Raising a lower bound with dressed operators: 6 electrons in 6 orbitals of dihydroxycarbene with its O1–C and C–O3 bonds stretched to 2.70 Å

Dihydroxycarbene (CH₂O₂, SMILES O[C]O, with its heavy atoms numbered from the left), with its O1–C and C–O3 bonds stretched from 1.29 to 2.70 Å. We keep 6 electrons in 6 localized RHF/cc-pVDZ orbitals, and freeze the other 18. Filled in the mean field: 1 = p(O1), 2 = σ(O1–C), 3 = σ(C–O3). Empty: 4 = σ*′(O1–C–O3), 5 = σ*(O1–C–O3), 6 = p(C).

Let a_p and b_p remove an up and a down electron from orbital p, and E_pq = a_p†a_q + b_p†b_q. Then H = Σ h_pq E_pq + ½ Σ (pq|rs) (E_pq E_rs − δ_qr E_ps) is defined by these rounded integrals, with h_pq = h_qp and (pq|rs) = (qp|rs) = (rs|pq). Any others are set to zero. That can drop small repulsion integrals. With that and the rounding, this H is only a model of the active space. Energies are in millihartree.
h11 = −2505, h22 = −2202, h33 = −1555, h44 = −1760, h55 = −1832, h66 = −1669, h16 = 28, h23 = 23, h24 = −219, h25 = −318, h34 = −59, h35 = 140, h45 = −236
(11|11) = 775, (11|22) = 482, (11|33) = 147, (11|44) = 264, (11|55) = 310, (11|66) = 189, (22|22) = 453, (22|33) = 219, (22|44) = 345, (22|55) = 350, (22|66) = 323, (33|33) = 453, (33|44) = 345, (33|55) = 350, (33|66) = 323, (44|44) = 450, (44|55) = 377, (44|66) = 455, (55|55) = 386, (55|66) = 378, (66|66) = 609
(12|12) = 22, (14|14) = 6, (15|15) = 10, (23|23) = 11, (24|24) = 86, (25|25) = 132, (26|26) = 11, (34|34) = 86, (35|35) = 132, (36|36) = 11, (45|45) = 70, (46|46) = 23, (56|56) = 17
(11|16) = −23, (11|23) = −22, (11|24) = 139, (11|25) = 191, (11|34) = 5, (11|35) = −46, (11|45) = 122, (22|16) = −7, (22|24) = 44, (22|25) = 73, (22|34) = 38, (22|35) = −74, (22|45) = 86, (33|16) = 5, (33|24) = −38, (33|25) = −74, (33|34) = −44, (33|35) = 73, (33|45) = −86, (44|16) = 4, (44|23) = 12, (44|24) = −63, (44|25) = −57, (44|34) = 63, (44|35) = −57, (55|23) = 12, (55|24) = −11, (55|25) = −27, (55|34) = 11, (55|35) = −27, (66|16) = 11, (66|23) = 35, (66|24) = −104, (66|25) = −117, (66|34) = 104, (66|35) = −117
(12|13) = −2, (12|14) = 11, (12|15) = 15, (14|15) = 8, (16|23) = 2, (16|24) = −9, (16|25) = −11, (16|34) = 3, (16|35) = −2, (16|45) = −5, (23|24) = −16, (23|25) = −25, (23|34) = 16, (23|35) = −25, (24|25) = 97, (24|34) = −34, (24|35) = 24, (24|45) = 26, (25|34) = −24, (25|35) = 19, (25|45) = 51, (26|36) = 4, (26|46) = −9, (26|56) = −11, (34|35) = −97, (34|45) = 26, (35|45) = −51, (36|46) = 9, (36|56) = −11

E₀ is the lowest energy of this finite-basis H for 6 electrons with total spin 0. ⟨H⟩ is linear in the moments γ_pq = ⟨E_pq⟩ and Γ(pq|rs) = ⟨E_pq E_rs⟩ − δ_qr γ_ps, the spin-free one- and two-electron reduced density matrices (RDMs). As H is real, we can take the state to be real, with γ_pq = γ_qp and Γ(pq|rs) = Γ(rs|pq) = Γ(qp|sr). Minimizing ⟨H⟩ over all values of the moments that meet a chosen set of necessary conditions is a semidefinite program, and gives a lower bound (the variational 2-RDM method, or bootstrap).

Our operators are the excitations E_pq, the triplet excitations M_pq = √6 b_p†a_q, the singlet pairs S_pq = b_q a_p + b_p a_q, the triplet pairs T_pq = √6 a_q a_p, the hole pairs S† and T†, and c_p = √2 a_p and c†. The square roots only clear fractions. Averaging a state over all directions of its spin leaves γ and Γ unchanged, so we always do so, for trial states too. Then γ and Γ determine the averages of our operators' products, through ⟨a_p†a_q⟩ = γ_pq/2, ⟨a_p†b_r†b_s a_q⟩ = [2Γ(pq|rs) + Γ(ps|rq)]/6 and ⟨a_p†a_r†a_s a_q⟩ = [Γ(pq|rs) − Γ(ps|rq)]/6, and the same with a and b exchanged.

The N-representability conditions that we impose are:
- Sum rules, two for the number of electrons and one for the total spin: Σ γ_pp = 6, Σ_r Γ(pq|rr) = 5γ_pq and Σ_r Γ(pr|rq) = −γ_pq.
- The square O†O has ⟨O†O⟩ ≥ 0 for every real combination O of the operators in a chosen basis, so that their moment matrix ⟨A†B⟩ is positive semidefinite. It has a block for each type of operator, and the constant 1 counts as type E. Complete blocks give the P (S, T), Q (S†, T†) and G (E, M) conditions.

For a cubic operator O, the three-body terms cancel in the anticommutator {O†, O} = O†O + OO†, which we take as its square. So ⟨{O†, O}⟩ ≥ 0 is one more condition on the same moments (Erdahl). Cubic operators in the basis get blocks of their own, with entries ⟨{A†, B}⟩. The blocks Ec and Ma hold the products E_pq c_r (spin 1/2) and M_pq a_r (spin 3/2), and if complete they give the T2 condition. Sc and Ta hold S_pq c_r (spin 1/2) and T_pq a_r (spin 3/2), and give T1. Not all are independent, as S_pq c_r + S_qr c_p + S_rp c_q = 0.

This H is small enough to diagonalize, so we do that first. To make a trial state, we take the main kets of the exact lowest state, and optimize and round their amplitudes. This trial state, which we don't normalize, gives an upper bound. In its kets, pq creates the singlet pair a_p†b_q† + a_q†b_p†, and pp creates a_p†b_p†.
ψ = 500|11 22 33⟩ + 251|16 22 33⟩ − 170|11 22 55⟩ + 157|11 22 45⟩ + 150|11 44 55⟩ − 147|16 22 55⟩ − 141|11 33 45⟩ − 140|11 33 55⟩ + 132|16 25 33⟩ − 130|11 22 44⟩ − 122|11 33 44⟩ + 102|15 22 36⟩ + 98|16 24 33⟩ − 84|16 24 55⟩ + 79|11 23 55⟩ + 75|11 22 34⟩ − 74|11 23 44⟩ + 71|16 33 55⟩ − 64|12 36 55⟩ − 62|11 24 33⟩ + 53|16 33 45⟩ − 53|16 44 55⟩ + 45|16 22 45⟩ − 43|11 34 55⟩ + 39|15 24 36⟩ − 36|16 25 44⟩ + 36|16 33 44⟩ + 32|11 24 55⟩ − 27|14 36 55⟩ + 25|11 25 33⟩ + 25|13 22 46⟩ − 22|11 25 34⟩ − 22|15 22 46⟩ + 19|11 24 35⟩ − 19|13 44 56⟩ − 17|13 26 44⟩ − 16|16 22 34⟩ − 15|16 22 44⟩ − 14|11 25 44⟩ + 14|12 46 55⟩ + 13|13 25 46⟩ − 10|12 33 56⟩ − 9|11 35 44⟩ − 9|16 35 44⟩ − 8|12 44 56⟩ − 8|13 26 55⟩ − 8|22 33 66⟩ − 7|12 36 44⟩ + 7|16 22 35⟩ + 6|16 24 35⟩ + 4|15 33 46⟩ − 4|16 25 34⟩ − 4|16 34 55⟩ + 3|22 55 66⟩ − 3|25 33 66⟩ − 2|24 33 66⟩
Its energy is U ≈ −7780.896, and its correlation energy, counted from its first ket, is 264. The orbitals hold 1.53, 1.48, 1.40, 0.42, 0.70 and 0.47 electrons. By the gap we mean U minus the lower bound, and by a gain or loss a rise or fall of the lower bound. We also use E₀ to judge our progress and decide when to stop.

We start with every linear and quadratic operator in the basis. The bound is then −7787.18.

The solver's cost grows with the size of the moment matrix, so here we add dressed operators: fixed combinations of up to 7 terms, each of which takes only one row. To find candidates, we take the matrix that each cubic block would have if it were complete, as 1 − θ times its value at the minimizer plus θ times its value in ψ. We search it for small submatrices with a negative eigenvalue, and round the lowest eigenvectors of the most promising. There are three ways to use each: imposing only its own square, adding it to the basis as one operator, so that it can mix with the others in its block, and adding each of its terms separately. Each way includes the one before. At each step we try each candidate as one operator, and keep the one that gains most. Afterwards we compare the three ways for the winner and a random sample of the others. Choices are made before rounding, and ties or very near ties are broken arbitrarily. Gains, losses and computed bounds follow from the rounded gaps, so a very small gain or loss shows as zero. Moments, matrix entries, weights and other diagnostics are each rounded from unrounded values, so they can disagree in the last digits, or show as zero when small. Numbers are computed in floating point unless they are called proved. Proved bounds are rounded outwards, and the windows between them come from the printed numbers, as do percentages. By the minimizer we mean the optimal moments, taken near their analytic centre if they aren't unique.

The dual solution is a certificate: it writes ⟨H⟩ as the bound plus nonnegative terms, such as weighted squares. A term's slack is its value in ψ, so the slacks add up to the gap and show where the bound, or ψ, falls short. In a tight certificate, an operator's square can therefore have a large weight only if the operator nearly annihilates ψ. A certificate's split into squares isn't unique, so squares that we quote in different places can come from different splits. If a square averages to −v at the minimizer, forcing it up to zero should raise the bound by about kv²/2, where k is its stiffness. A new operator often gains more than that, since it allows other squares too. One extra solve gives the stiffness of every square: 1/k = gᵀ(∇²Φ)⁻¹g, where g is the gradient of that average with respect to the independent moments, and Φ = −μ Σ log det is the interior-point solver's barrier, summed over the blocks and scalar inequalities, at the central path's point with μ = gap/200.

Step 1. The gap is 6.28. We try 16 candidates, and show 5.
Slack in each block or other part of the certificate, leaving out any that rounds to zero: E 2.4, M 1.9, S 1.4, S† 0.5, T† 0.1.
Terms with most slack, taking at most one from each block: the square of M24 + 0.83 M55 + 0.79 M44 − 0.72 M16 + … with weight 2.7 has 1.3; the square of E66 + 0.68 E44 + 0.46 E55 − 1.92 + … with weight 217 has 1.2.
θ | O | ⟨{O†, O}⟩ | in ψ | k | kv²/2 | gain from its square | as one operator | as separate terms
0 | S44c2 + 0.9 S25c4 − 0.9 S55c2 − 0.6 S24c5 − 0.5 S45c3 − 0.4 S33c4 + 0.2 S22c3 | −0.40 | 0.23 | 1.2 | 0.10 | 0.12 | 0.12 | 0.12
0 | S25c4 − 0.8 S55c2 + 0.5 S44c2 − 0.3 S33c4 + 0.2 S22c3 | −0.13 | 0.21 | 4.0 | 0.03 | 0.05 | 0.05 | 0.05
0 | S13c6 − S36c1 − 0.4 S16c5 − 0.3 S26c1 − 0.3 S46c1 | −0.25 | 0.14 | 2.3 | 0.07 | 0.13 | 0.13 | 0.14
0.7 | T24a5 + 0.2 T23a5 − 0.1 T34a5 | −0.048 | 0.0006 | 17 | 0.02 | 0.03 | 0.03 | 0.07
0.7 | T13a6 − 0.3 T14a6 | −0.051 | 0.0044 | 17 | 0.02 | 0.04 | 0.04 | 0.06
We keep S13c6 − S36c1 − 0.4 S16c5 − 0.3 S26c1 − 0.3 S46c1.

Step 2. The gap is 6.15. We try 12 candidates, and show 5.
The minimizer has γ11 = 1.58 (1.53 in ψ) and Γ(13|41) = 0.03 (0.09 in ψ; coefficient 0 in ⟨H⟩). For A = T14a6 and B = T13a6,
⟨{A†, A}⟩ = 6 − 3γ11 − 3γ44 − 3γ66 + Γ(11|44) + Γ(11|66) − Γ(14|41) − Γ(16|61) + Γ(44|66) − Γ(46|64) = 0.012
⟨{A†, B}⟩ = −3γ34 + Γ(11|34) − Γ(13|41) + Γ(34|66) − Γ(36|64) = 0.049, ⟨{B†, B}⟩ = 6 − 3γ11 − 3γ33 − 3γ66 + Γ(11|33) + Γ(11|66) − Γ(13|31) − Γ(16|61) + Γ(33|66) − Γ(36|63) = 0.03
So O = A − 0.8B has ⟨{O†, O}⟩ = −0.047, against 0.084 in ψ.
θ | O | ⟨{O†, O}⟩ | in ψ | k | kv²/2 | gain from its square | as one operator | as separate terms
0 | E31c6 − 0.7 E36c1 + 0.7 E51c6 − 0.4 E46c1 + 0.2 E21c1 + 0.1 E41c6 | −0.094 | 0.14 | 2.1 | 0.01 | 0.02 | 0.02 | 0.02
0 | M43a4 − M43a5 + 0.7 M53a5 − 0.5 M52a5 − 0.5 M53a4 + 0.3 M32a5 + 0.3 M64a6 | −0.14 | 0.54 | 5.3 | 0.05 | 0.06 | 0.06 | 0.06
0.7 | M31a6 − 0.2 M41a6 | −0.016 | 0.0025 | 14 | <0.01 | 0.01 | 0.01 | 0.01
0 | S22c4 + 0.8 S22c5 + 0.8 S55c2 + 0.8 S55c3 + 0.5 S33c5 − 0.4 S44c2 + 0.3 S55c4 | −0.41 | 0.19 | 1.5 | 0.13 | 0.16 | 0.16 | 0.17
0 | T14a6 − 0.8 T13a6 | −0.047 | 0.084 | 8.7 | 0.01 | 0.02 | 0.02 | 0.02
We keep S22c4 + 0.8 S22c5 + 0.8 S55c2 + 0.8 S55c3 + 0.5 S33c5 − 0.4 S44c2 + 0.3 S55c4. To see why S33c5 and S55c4 go together, note that (S33c5)†|11 22 45⟩ = −(S55c4)†|11 22 33⟩. These kets have amplitudes 157 and 500 in ψ, so they cancel in the adjoint of S33c5 + 0.31 S55c4. Its square averages to 0.74 in ψ, against 1.2 for S33c5 alone.

Step 3. The gap is 5.99. We try 15 candidates, and show 5.
θ | O | ⟨{O†, O}⟩ | in ψ | k | kv²/2 | gain from its square | as one operator | as separate terms
0 | E31c6 − 0.7 E36c1 + 0.6 E51c6 − 0.3 E46c1 + 0.1 E21c1 | −0.13 | 0.14 | 2.1 | 0.02 | 0.02 | 0.02 | 0.02
0.7 | M31a6 − 0.2 M41a6 | −0.043 | 0.0025 | 12 | 0.01 | 0.02 | 0.02 | 0.02
0.7 | M31a6 + 0.2 M21a6 − 0.2 M51a6 − 0.1 M41a6 | −0.051 | 0.0003 | 8.7 | 0.01 | 0.02 | 0.02 | 0.02
0 | S23c5 − S35c2 − 0.7 S34c5 − 0.5 S44c2 + 0.4 S55c2 + 0.3 S22c5 − 0.2 S44c5 | −0.33 | 0.22 | 2.1 | 0.11 | 0.13 | 0.19 | 0.20
0.7 | S66c1 + 0.9 S11c6 | −0.028 | 0 | 2.6 | <0.01 | 0.00 | 0.00 | 0.00
We keep S23c5 − S35c2 − 0.7 S34c5 − 0.5 S44c2 + 0.4 S55c2 + 0.3 S22c5 − 0.2 S44c5.

Step 4. The gap is 5.80. We try 13 candidates, and show 5.
The minimizer has Γ(34|53) = −0.19 (−0.12 in ψ; coefficient −194 in ⟨H⟩, counting every term with this moment) and Γ(24|52) = 0.27 (0.21 in ψ; coefficient 194 in ⟨H⟩). For A = S35c2, B = S23c4, C = S22c5 and D = S33c5,
⟨{A†, A}⟩ = 4 − 2γ22 − 2γ33 − 2γ55 + Γ(22|33) + Γ(22|55) + 2Γ(33|55) + 2Γ(35|53) = 0.118
⟨{A†, B}⟩ = γ45 + Γ(24|52) − Γ(33|45) − Γ(34|53) = 0.082, ⟨{B†, B}⟩ = 4 − 2γ22 − 2γ33 − 2γ44 + 2Γ(22|33) + Γ(22|44) + 2Γ(23|32) + Γ(33|44) = 0.195
⟨{A†, C}⟩ = 2γ23 − 2Γ(22|23) − 2Γ(23|55) − 2Γ(25|53) = 0.219, ⟨{B†, C}⟩ = 2Γ(23|54) = −0.190, ⟨{C†, C}⟩ = 8 − 8γ22 − 4γ55 + 4Γ(22|22) + 4Γ(22|55) = 1.53
⟨{A†, D}⟩ = 2γ23 − 2Γ(23|33) + 2Γ(25|53) = −0.072, ⟨{B†, D}⟩ = 2Γ(23|45) = 0.300, ⟨{C†, D}⟩ = 4Γ(23|23) = −0.16, ⟨{D†, D}⟩ = 8 − 8γ33 − 4γ55 + 4Γ(33|33) + 4Γ(33|55) = 1.48
So O = A − 0.9B − 0.2C + 0.2D has ⟨{O†, O}⟩ = −0.031, against 0.15 in ψ.
θ | O | ⟨{O†, O}⟩ | in ψ | k | kv²/2 | gain from its square | as one operator | as separate terms
0 | E36c1 − 0.8 E31c6 − 0.6 E56c1 + 0.5 E46c1 + 0.3 E21c6 − 0.2 E41c6 | −0.12 | 0.17 | 1.3 | 0.01 | 0.01 | 0.01 | 0.01
0 | E36c1 − 0.7 E31c6 + 0.6 E46c1 − 0.6 E56c1 − 0.3 E41c6 − 0.1 E21c1 | −0.065 | 0.20 | 1.5 | <0.01 | 0.00 | 0.00 | 0.00
0 | M43a4 − M43a5 + 0.7 M53a5 − 0.5 M52a5 − 0.5 M53a4 + 0.3 M32a5 − 0.3 M65a6 | −0.090 | 0.52 | 4.5 | 0.02 | 0.01 | 0.01 | 0.02
0 | S23c4 + S55c3 − 0.6 S44c3 − 0.4 S45c2 + 0.4 S55c4 + 0.3 S25c4 + 0.1 S22c3 | −0.22 | 0.24 | 2.4 | 0.06 | 0.06 | 0.08 | 0.19
0 | S35c2 − 0.9 S23c4 − 0.2 S22c5 + 0.2 S33c5 | −0.031 | 0.15 | 18 | 0.01 | 0.01 | 0.03 | 0.04
We keep S23c4 + S55c3 − 0.6 S44c3 − 0.4 S45c2 + 0.4 S55c4 + 0.3 S25c4 + 0.1 S22c3. Note that (S23c4)†|11 23 55⟩ = −(S55c4)†|11 22 33⟩. These kets have amplitudes 79 and 500 in ψ, so they cancel in the adjoint of S23c4 + 0.16 S55c4. Its square averages to 0.13 in ψ, against 0.26 for S23c4 alone.

Step 5. The gap is 5.72. We try 11 candidates, and show 4.
θ | O | ⟨{O†, O}⟩ | in ψ | k | kv²/2 | gain from its square | as one operator | as separate terms
0 | E36c1 − 0.7 E56c1 − 0.6 E31c6 + 0.5 E46c1 + 0.4 E26c1 − 0.3 E41c6 + 0.1 E21c1 | −0.048 | 0.11 | 2.3 | <0.01 | 0.00 | 0.00 | 0.00
0 | S35c2 + S35c4 + 0.7 S25c4 + 0.6 S55c3 − 0.4 S55c2 + 0.3 S44c2 + 0.2 S22c3 | −0.13 | 0.15 | 4.9 | 0.04 | 0.04 | 0.20 | 0.34
0.7 | S66c1 + 0.3 S11c6 − 0.05 S35c6 + 0.03 S34c6 + 0.02 S23c1 | −0.0047 | 0.00074 | 10 | <0.01 | 0.00 | 0.00 | 0.00
0 | S14c6 − S46c1 + 0.9 S56c1 − 0.8 S36c1 − 0.6 S15c6 | −0.22 | 0.35 | 1.2 | 0.03 | 0.04 | 0.06 | 0.07
We keep S35c2 + S35c4 + 0.7 S25c4 + 0.6 S55c3 − 0.4 S55c2 + 0.3 S44c2 + 0.2 S22c3.

Step 6. The gap is 5.52. We try 11 candidates, and show 6.
The minimizer has Γ(33|66) = 0.77 (0.64 in ψ). For A = M31a6 and B = M41a6,
⟨{A†, A}⟩ = 3γ33 − 2Γ(11|33) + Γ(11|66) − Γ(13|31) − Γ(16|61) − 2Γ(33|66) − Γ(36|63) = −0.005
⟨{A†, B}⟩ = 3γ34 − 2Γ(11|34) − Γ(13|41) − 2Γ(34|66) − Γ(36|64) = 0.051, ⟨{B†, B}⟩ = 3γ44 − 2Γ(11|44) + Γ(11|66) − Γ(14|41) − Γ(16|61) − 2Γ(44|66) − Γ(46|64) = 0.14
So O = A − 0.3B has ⟨{O†, O}⟩ = −0.023, against 0.0044 in ψ.
θ | O | ⟨{O†, O}⟩ | in ψ | k | kv²/2 | gain from its square | as one operator | as separate terms
0.7 | M31a6 − 0.2 M41a6 | −0.020 | 0.0025 | 12 | <0.01 | 0.00 | 0.00 | 0.00
0.7 | M31a6 − 0.2 M41a6 + 0.1 M21a6 | −0.016 | 0.0006 | 12 | <0.01 | 0.00 | 0.00 | 0.00
0 | M31a6 − 0.3 M41a6 | −0.023 | 0.0044 | 11 | <0.01 | 0.00 | 0.00 | 0.00
0 | S33c4 − 0.9 S33c5 − 0.4 S25c4 − 0.3 S44c2 + 0.2 S44c3 | −0.052 | 0.082 | 9.2 | 0.01 | 0.01 | 0.08 | 0.11
0.7 | T23a4 + 0.4 T23a5 + 0.4 T34a5 | −0.013 | 0.0003 | 9.2 | <0.01 | 0.00 | 0.00 | 0.00
0 | T15a6 − 0.3 T12a6 | −0.018 | 0.020 | 15 | <0.01 | 0.00 | 0.00 | 0.00
We keep S33c4 − 0.9 S33c5 − 0.4 S25c4 − 0.3 S44c2 + 0.2 S44c3.

Step 7. The gap is 5.44. We try 16 candidates, and show 6.
The minimizer has γ66 = 0.51 (0.47 in ψ) and Γ(55|66) = 0.36 (0.40 in ψ). For A = S56c1, B = S15c6 and C = S36c1,
⟨{A†, A}⟩ = 4 − 2γ11 − 2γ55 − 2γ66 + Γ(11|55) + Γ(11|66) + 2Γ(55|66) + 2Γ(56|65) = 0.48
⟨{A†, B}⟩ = −2 + γ11 + γ55 + γ66 − Γ(11|55) − Γ(15|51) + Γ(16|61) − Γ(55|66) − Γ(56|65) = 0.422, ⟨{B†, B}⟩ = 4 − 2γ11 − 2γ55 − 2γ66 + 2Γ(11|55) + Γ(11|66) + 2Γ(15|51) + Γ(55|66) = 0.52
⟨{A†, C}⟩ = −2γ35 + Γ(11|35) + 2Γ(35|66) + 2Γ(36|65) = 0.39, ⟨{B†, C}⟩ = γ35 − Γ(11|35) − Γ(13|51) − Γ(35|66) − Γ(36|65) = −0.01, ⟨{C†, C}⟩ = 4 − 2γ11 − 2γ33 − 2γ66 + Γ(11|33) + Γ(11|66) + 2Γ(33|66) + 2Γ(36|63) = 0.66
So O = A − 0.8B − 0.6C has ⟨{O†, O}⟩ = −0.10, against 0.22 in ψ.
θ | O | ⟨{O†, O}⟩ | in ψ | k | kv²/2 | gain from its square | as one operator | as separate terms
0 | E31c6 − 0.7 E36c1 + 0.6 E51c6 − 0.2 E46c1 + 0.1 E21c1 − 0.1 E41c6 | −0.067 | 0.14 | 2.3 | 0.01 | 0.01 | 0.01 | 0.01
0 | M11a6 − 0.2 M53a6 + 0.1 M31a5 | −0.023 | 0.13 | 29 | 0.01 | 0.01 | 0.01 | 0.01
0 | S15c6 − S56c1 − 0.7 S14c6 + 0.7 S46c1 − 0.5 S16c3 + 0.1 S66c3 | −0.36 | 0.21 | 1.1 | 0.07 | 0.09 | 0.13 | 0.15
0.7 | S56c1 − 0.9 S15c6 + 0.6 S14c6 + 0.6 S16c3 − 0.5 S46c1 − 0.2 S26c1 − 0.1 S66c3 | −0.28 | 0.074 | 2.0 | 0.08 | 0.10 | 0.16 | 0.18
0 | S56c1 − 0.8 S15c6 − 0.6 S36c1 | −0.10 | 0.22 | 3.6 | 0.02 | 0.03 | 0.03 | 0.03
0.7 | T23a4 + 0.5 T23a5 + 0.4 T34a5 + 0.3 T24a5 | −0.026 | 0.0006 | 7.5 | <0.01 | 0.00 | 0.00 | 0.00
We keep S56c1 − 0.9 S15c6 + 0.6 S14c6 + 0.6 S16c3 − 0.5 S46c1 − 0.2 S26c1 − 0.1 S66c3.

Step 8. The gap is 5.28. We try 6 candidates, and show 5.
The minimizer has γ66 = 0.496 (0.471 in ψ) and Γ(45|54) = 0.09 (−0.01 in ψ; coefficient 70 in ⟨H⟩). For A = T24a6, B = T14a5, C = T45a6 and D = T12a4,
⟨{A†, A}⟩ = 6 − 3γ22 − 3γ44 − 3γ66 + Γ(22|44) + Γ(22|66) − Γ(24|42) − Γ(26|62) + Γ(44|66) − Γ(46|64) = 0.559
⟨{A†, B}⟩ = Γ(12|56) − Γ(16|52) = 0.2898, ⟨{B†, B}⟩ = 6 − 3γ11 − 3γ44 − 3γ55 + Γ(11|44) + Γ(11|55) − Γ(14|41) − Γ(15|51) + Γ(44|55) − Γ(45|54) = 0.894
⟨{A†, C}⟩ = 3γ25 + Γ(24|45) − Γ(25|44) − Γ(25|66) + Γ(26|65) = 0.464, ⟨{B†, C}⟩ = −3γ16 − Γ(14|46) − Γ(15|56) + Γ(16|44) + Γ(16|55) = −0.865, ⟨{C†, C}⟩ = 6 − 3γ44 − 3γ55 − 3γ66 + Γ(44|55) + Γ(44|66) − Γ(45|54) − Γ(46|64) + Γ(55|66) − Γ(56|65) = 2.126
⟨{A†, D}⟩ = −3γ16 − Γ(12|26) − Γ(14|46) + Γ(16|22) + Γ(16|44) = 0.152, ⟨{B†, D}⟩ = 3γ25 − Γ(11|25) + Γ(12|51) + Γ(24|45) − Γ(25|44) = 0.345, ⟨{C†, D}⟩ = Γ(15|26) − Γ(16|25) = −0.556, ⟨{D†, D}⟩ = 6 − 3γ11 − 3γ22 − 3γ44 + Γ(11|22) + Γ(11|44) − Γ(12|21) − Γ(14|41) + Γ(22|44) − Γ(24|42) = 0.69
So O = A − 0.8B − 0.6C − 0.3D has ⟨{O†, O}⟩ = −0.018, against 0.21 in ψ.
θ | O | ⟨{O†, O}⟩ | in ψ | k | kv²/2 | gain from its square | as one operator | as separate terms
0 | S35c1 − 0.9 S34c1 − 0.17 S23c1 + 0.15 S15c4 + 0.13 S33c1 + 0.1 S33c6 | −0.0045 | 0.076 | 78 | <0.01 | 0.00 | 0.00 | 0.00
0 | S24c5 − 0.8 S35c4 − 0.8 S44c2 + 0.3 S33c5 + 0.3 S55c2 | −0.038 | 0.13 | 5.8 | <0.01 | 0.00 | 0.03 | 0.11
0 | T24a6 − 0.9 T14a5 − 0.6 T45a6 − 0.4 T12a4 − 0.3 T13a4 + 0.3 T13a5 + 0.15 T12a3 | −0.043 | 0.25 | 3.0 | <0.01 | 0.00 | 0.00 | 0.00
0 | T24a6 − 0.8 T14a5 − 0.6 T45a6 − 0.4 T12a4 + 0.12 T23a6 | −0.026 | 0.19 | 4.3 | <0.01 | 0.00 | 0.00 | 0.00
0 | T24a6 − 0.8 T14a5 − 0.6 T45a6 − 0.3 T12a4 | −0.018 | 0.21 | 4.5 | <0.01 | 0.00 | 0.00 | 0.00
We keep S24c5 − 0.8 S35c4 − 0.8 S44c2 + 0.3 S33c5 + 0.3 S55c2.

With 8 dressed operators, the bound is −7786.15 and the gap is 5.25. We stop here, because our limited search finds no candidate that gains much, though a wider one might. The operators' squares alone would leave a gap of 5.77, and their separate terms (29 operators) would leave 4.81.
For comparison, a greedy search with up to 8 plain operators, which also adds many operators at once and prunes them, ends up keeping none. It takes one step, to a gap of 5.97 with 8 operators added, but we undo it because it gains less per operator than this search's threshold for a last step, about 1.5% of the gap. For the dressed operators the threshold was 0.5%, so the comparison isn't on equal terms.

Completing every cubic block would leave a gap of 1.319.

The sum-of-squares certificate for the conditions that we chose, rounded to rational numbers and verified in exact arithmetic, proves E₀ ≥ −7786.15. These are some of its main squares:
weight | operator | slack
303 | E66 + 0.77 E44 + 0.75 E33 − 2.48 + … | 1.1
88 | E33 + 0.84 E35 − 0.61 E34 − 1.75 + … | 0.8
80 | S12† + 0.57 S15† + 0.41 S14† − 0.07 S13† + … | 0.03
47 | T12† + 0.51 T15† + 0.34 T14† − 0.08 T13† + … | 0.1
33 | S35† + 0.95 S33† − 0.73 S34† − 0.48 S45† + … | 0.05
28 | S25† + 0.95 S22† + 0.69 S24† + 0.42 S45† + … | 0.1
Note that S12†|16 25 33⟩ = −S15†|16 22 33⟩ and S12†|12 33 56⟩ = 2 S15†|16 22 33⟩. In ψ, |16 25 33⟩, |12 33 56⟩ and |16 22 33⟩ have amplitudes 132, −10 and 251, so they cancel in S12† + 0.61 S15†. Its square averages to 0.055 in ψ, against 0.17 for S12† alone.
Note that T12†|16 25 33⟩ = −T15†|16 22 33⟩. These kets have amplitudes 132 and 251 in ψ, so they cancel in T12† + 0.53 T15†. Its square averages to 0.18 in ψ, against 0.36 for T12† alone.
Note that S33†|11 22 45⟩ = 2 S45†|11 22 33⟩. These kets have amplitudes 157 and 500 in ψ, so they cancel in S33† − 0.63 S45†. Its square averages to 0.56 in ψ, against 0.94 for S33† alone.

With the trial state, we have proved −7786.15 ≤ E₀ ≤ −7780.89, a window of 5.26, or 2.0% of ψ's correlation energy. Our earlier diagonalization gave E₀ ≈ −7781.02, so the lower bound is off by 5.13 and the upper by 0.13.